Ising model on the edge-decorated honeycomb lattice, with J₁, J₂, J₄ and h

The infinite edge-decorated honeycomb lattice has sites (2,0), (0,2) of type A and (3,0), (1,1), (0,3) of type B, repeated with periods (2,2) and (−2,4), with metric R² = x² + xy + y². Each site has a spin σ = ±1, and H = Σ J σᵢσⱼ − Σ h σᵢ, counting each pair once, with couplings labelled by symmetry class.

class | R² | example | pairs per site
1 | 1 | (2,0) to (1,1), A–B | 6/5
2 | 3 | (3,0) to (1,1), B–B | 6/5
4 | 7 | (0,2) to (3,0), A–B | 12/5

Bound the ground-state energy per site, E₀, for (J₁, J₂, J₄, h) = (3, −1, −1, 1), (−3, 2, 1, 1), (3, 3, −1, 1) and (5, 1, −1, 9).

With spatial averages M = ⟨σ⟩ and C = ⟨σᵢσⱼ⟩, the energy per site is E = (6/5)J₁C₁ + (6/5)J₂C₂ + (12/5)J₄C₄ − (2/5)hM_A − (3/5)hM_B. An inequality that holds in every state of a small cluster can be averaged over all the cluster's symmetry images. That makes it a linear constraint on these moments in any configuration, periodic or not. Below, a, b, c, … are the values on a cluster's sites, in order, and brackets give the classes of their pairs. Each step adds a constraint that the last optimum violates, and minimizes E again. The steps were picked from a wider search, with the final certificate known.

For (3, −1, −1, 1), E = −(2/5)M_A − (3/5)M_B + (18/5)C₁ − (6/5)C₂ − (12/5)C₄. Term by term, E ≥ −41/5 at the moments (M_A, M_B, C₁, C₂, C₄) = (1, 1, −1, 1, 1).
On the pair a (2,0), b (1,1) [types AB; in class 1], L₁ = ⟨(1−a)(1−b)⟩ = 1 − M_A − M_B + C₁ ≥ 0. It was −2 at the last optimum; now linear programming gives E ≥ −37/5 at (−1, 1, −1, 1, 1).
On (3,0), (0,2) [types BA; in class 4], L₂ = ⟨(1−a)(1+b)⟩ = 1 + M_A − M_B − C₄ ≥ 0. It was −2; now E ≥ −36/5 at (0, 0, −1, 1, 1).
On the triangle a (3,0), b (1,1), c (0,2) [types BBA; bc in class 1; ab in 2; ac in 4], ⟨(b+c−a)²⟩ = 3 + 2C₁ − 2C₂ − 2C₄ ≥ 1, as the sum is odd, so L₃ = 1 + C₁ − C₂ − C₄ ≥ 0. It was −2; now E ≥ −24/5 at (0, 0, −1, −1, 1).
On (2,0), (3,0), (1,1) [types ABB; ab, ac in 1; bc in 2], (a+b+c)² ≥ 1 gives L₄ = 1 + 2C₁ + C₂ ≥ 0. It was −2; now E ≥ −53/15 at (1/3, 1/3, −1/3, −1/3, 1).
On (2,−1), (3,0), (0,2) [types BBA; ab in 2; ac, bc in 4], (a+b−c)² ≥ 1 gives L₅ = 1 + C₂ − 2C₄ ≥ 0. It was −4/3; now E ≥ −33/10 at (0, 1/2, −1/2, 0, 1/2).
On the centred triangle a (2,−1), b (2,0), c (3,0), d (1,1) [types BABB; ab, bc, bd in 1; ac, ad, cd in 2], ⟨(a+b+c+d−1)²⟩ = 5 − 2M_A − 6M_B + 6C₁ + 6C₂ ≥ 1, so L₆ = 2 − M_A − 3M_B + 3C₁ + 3C₂ ≥ 0. It was −1; now E ≥ −16/5 at (1/2, 0, −1/2, 0, 1/2).
The certificate is E + 16/5 = (3/10)L₁ + (21/10)L₃ + (9/20)L₄ + (3/20)L₅ + (1/10)L₆, in which no term is negative. From above, a search of periodic cells suggests σ = −1 only at (0,−2), (2,−1), (3,0), (−2,1), (7,1), (0,2), (1,4), (1,7), with periods (4,4), (−4,8) (20-site cell). Per cell 18 of 24, 12 of 24 and 12 of 48 pairs are antiparallel, which matches the optimum, so E₀ = −16/5.
Relative to the ordering energy (a uniformly random configuration’s energy minus this one’s), 16/5, the gap went 156%, 131%, 125%, 50%, 10%, 3.1%, 0, and dropping one constraint reopens it to 3.1% (L₁), 125% (L₃), 19% (L₄), 6.3% (L₅) or 3.1% (L₆). For general couplings the multipliers are 3h/10 on L₁, (3J₁ − 6J₂ − 6J₄)/10 on L₃, (9J₁ + 6J₂ + 6J₄ − 6h)/20 on L₄, (6J₂ − 3J₁ − 18J₄)/20 on L₅ and h/10 on L₆. Varying h alone, the proof holds for 0 ≤ h ≤ 5/2. Above 5/2 the structure is beaten by σ = −1 only where x − y ≡ 0, 4, 5 mod 9 (15-site cell), with moments (1/3, 1/3, −1/3, 1/9, 5/9).

For (−3, 2, 1, 1), E = −(2/5)M_A − (3/5)M_B − (18/5)C₁ + (12/5)C₂ + (12/5)C₄. With L₁ to L₆, E ≥ −9 at (1, 1/3, 1, −1, −1).
On the sites of L₂, L₇ = ⟨(1−a)(1−b)⟩ = 1 − M_A − M_B + C₄ ≥ 0. It was −4/3; now E ≥ −43/5 at (−1, 1, 1, −1, −1).
On (3,0), (1,1) [types BB; in class 2], L₈ = ⟨(1−a)(1−b)⟩ = 1 − 2M_B + C₂ ≥ 0. It was −2; now E ≥ −42/5 at (0, 0, 1, −1, −1).
On the sites of L₄, (b+c−a)² ≥ 1 gives L₉ = 1 − 2C₁ + C₂ ≥ 0. It was −2; now E ≥ −47/10 at (1/2, −1/2, 0, −1, −1).
On the sites of L₅, (a+b+c)² ≥ 1 gives L₁₀ = 1 + C₂ + 2C₄ ≥ 0. It was −2; now E ≥ −19/5 at (−1, 1, 1, 1, −1).
On the sites of L₁, L₁₁ = ⟨(1+a)(1−b)⟩ = 1 + M_A − M_B − C₁ ≥ 0. It was −2; now E ≥ −18/5 at (0, 0, 1, 1, −1).
On the sites of L₃, (a−b+c)² ≥ 1 gives L₁₂ = 1 − C₁ − C₂ + C₄ ≥ 0. It was −2; now E ≥ −33/10 at (0, 1/2, 1/2, 0, −1/2).
On the sites of L₆, ⟨(a−b+c+d−1)²⟩ = 5 + 2M_A − 6M_B − 6C₁ + 6C₂ ≥ 1, so L₁₃ = 2 + M_A − 3M_B − 3C₁ + 3C₂ ≥ 0. It was −1; now E ≥ −13/4 at (1/4, 1/4, 1/2, 0, −1/2).
On a (2,−1), b (2,0), c (3,0), d (1,1), e (0,2) [types BABBA], add these lines, whose means follow the arrows:
  b − e → 0
  −(a + c) → −2M_B
  −(ab + bc + bd + de) → −4C₁
  ac → C₂
  ae + ce → 2C₄
Over 2⁵ states the least sum is −3, so L₁₄ = 3 − 2M_B − 4C₁ + C₂ + 2C₄ ≥ 0. It was −1/2; now E ≥ −16/5 at (1/2, 0, 1/2, 0, −1/2).
The certificate is E + 16/5 = (2/5)L₇ + (31/20)L₉ + (17/20)L₁₀ + (1/10)L₁₂ + (1/10)L₁₄. Take σ = −1 only at (0,−2), (1,−2), (1,1), (4,1), (−1,2), (0,2), (0,3), (3,3), with periods (4,4), (−4,8) (20-site cell). Per cell 6 of 24, 12 of 24 and 36 of 48 pairs are antiparallel, which matches the optimum, so E₀ = −16/5.
Relative to the ordering energy, 16/5, the gap went 181%, 169%, 163%, 47%, 19%, 13%, 3.1%, 1.6%, 0, and dropping one constraint reopens it to 6.3% (L₇), 81% (L₉), 47% (L₁₀), 6.3% (L₁₂) or 1.6% (L₁₄). As C₂ = (1/4)L₉ + (1/4)L₁₀ − (1/2)L₁₂, any configuration within ε of E₀ has −5ε ≤ C₂ ≤ (5/17)ε.

For (3, 3, −1, 1), E = −(2/5)M_A − (3/5)M_B + (18/5)C₁ + (18/5)C₂ − (12/5)C₄. With L₁ to L₁₄, E ≥ −18/5 at (1, −2/3, 0, −1, 0).
On (2,−1), (3,0), (1,1) [types BBB; all pairs in class 2], (a+b+c)² ≥ 1 gives L₁₅ = 1 + 3C₂ ≥ 0. It was −2; now E ≥ −17/5 at (1, −1/3, −1/3, −1/3, 1/3).
On the sites of L₁₄, add:
  −(b + e) → −2M_A
  ab + bc + bd − de → 2C₁
  ac + ad + cd → 3C₂
  −(ae + ce) → −2C₄
Over 2⁵ states the least sum is −3, so L₁₆ = 3 − 2M_A + 2C₁ + 3C₂ − 2C₄ ≥ 0. It was −4/3; now E ≥ −49/15 at (1/3, −1/9, −1/3, −1/3, 1/3).
The certificate is E + 49/15 = (7/5)L₄ + (11/10)L₅ + (1/5)L₆ + (1/15)L₁₅ + (1/10)L₁₆. Take σ = −1 only where 8x + y ≡ 0, 2, 6, 10, 12, 15 mod 18 (15-site cell). Per cell 12 of 18, 12 of 18 and 12 of 36 pairs are antiparallel, which matches the optimum, so E₀ = −49/15.
Relative to the ordering energy, 49/15, the gap went 10%, 4.1%, 0, and dropping one constraint reopens it to 57% (L₄), 37% (L₅), 8.2% (L₆), 4.1% (L₁₅) or 4.1% (L₁₆). For general couplings the multipliers are (3J₁ − 2h)/5 on L₄, (−12J₄ − h)/10 on L₅, h/5 on L₆, (6J₂ + 6J₄ − 3J₁ − 2h)/15 on L₁₅ and h/10 on L₁₆. Varying h alone, the proof holds for 0 ≤ h ≤ 3/2. Above 3/2 the structure is beaten by σ = −1 only at (0,−2), (2,−1), (3,0), (−2,1), (7,1), (0,2), (1,4), (1,7), with periods (4,4), (−4,8) (20-site cell), with moments (1/2, 0, −1/2, 0, 1/2).

For (5, 1, −1, 9), E = −(18/5)M_A − (27/5)M_B + 6C₁ + (6/5)C₂ − (12/5)C₄. With L₁ to L₁₆, E ≥ −159/25 at (1/5, 3/5, −1/5, 1/5, 3/5).
On a (6,−4), b (3,−3), c (1,−2), d (2,−2), e (2,−1), f (5,−1), g (−2,0), k (3,0), l (4,0), m (1,1), o (4,1), p (−1,2), r (0,2), s (0,3), t (2,4) [types ABBABBABABBBABA], add:
  6(a + g + t) − 4(d + l + r) → 6M_A
  −4(e + k + m) − 9(b + c + f + o + p + s) → −66M_B
  6(bd + cd + fl + lo + pr + rs) + 4(de + kl + mr) → 48C₁
  6(bc + fo + ps) + 3(be + ce + fk + ko + mp + ms) → 36C₂
  −6(ab + af + cg + gp + ot + st) − 9(dk + dm + el + er + kr + lm) → −90C₄
  6(dl + dr + lr) − 3(ad + al + dg + gr + lt + rt) → 0, in a further class 6, with R² = 12
Over 2¹⁵ states the least sum is −90, so L₁₇ = 15 + M_A − 11M_B + 8C₁ + 6C₂ − 15C₄ ≥ 0. It was −4/5; now E ≥ −63/10 at (1/4, 1/2, −1/4, 1/6, 7/12).
The certificate is E + 63/10 = (129/40)L₁ + (33/40)L₃ + (9/40)L₅ + (9/20)L₆ + (3/40)L₁₇. Take σ = −1 only at (0,−4), (2,−2), (−1,−1), (−4,0), (3,0), (−2,1), (7,1), (0,2), (4,2), (1,4), (2,6), (4,7), with periods (−4,8), (10,4) (40-site cell). Per cell 30 of 48, 20 of 48 and 20 of 96 pairs are antiparallel, which matches the optimum, so E₀ = −63/10.
Relative to the ordering energy, 63/10, the gap went 0.95%, 0, and dropping one constraint reopens it to 33% (L₁), 9.5% (L₃), 1.6% (L₅), 4.8% (L₆) or 0.95% (L₁₇). The simpler choice of σ = −1 only where x − y ≡ 0, 4, 5 mod 9 (15-site cell) has moments (1/3, 1/3, −1/3, 1/9, 5/9), so the certificate's nonzero term is L₁₇ = 4/3, and it lies (3/40)·(4/3) = 1/10 above the lower bound.

The searches whose results were kept took 1 s.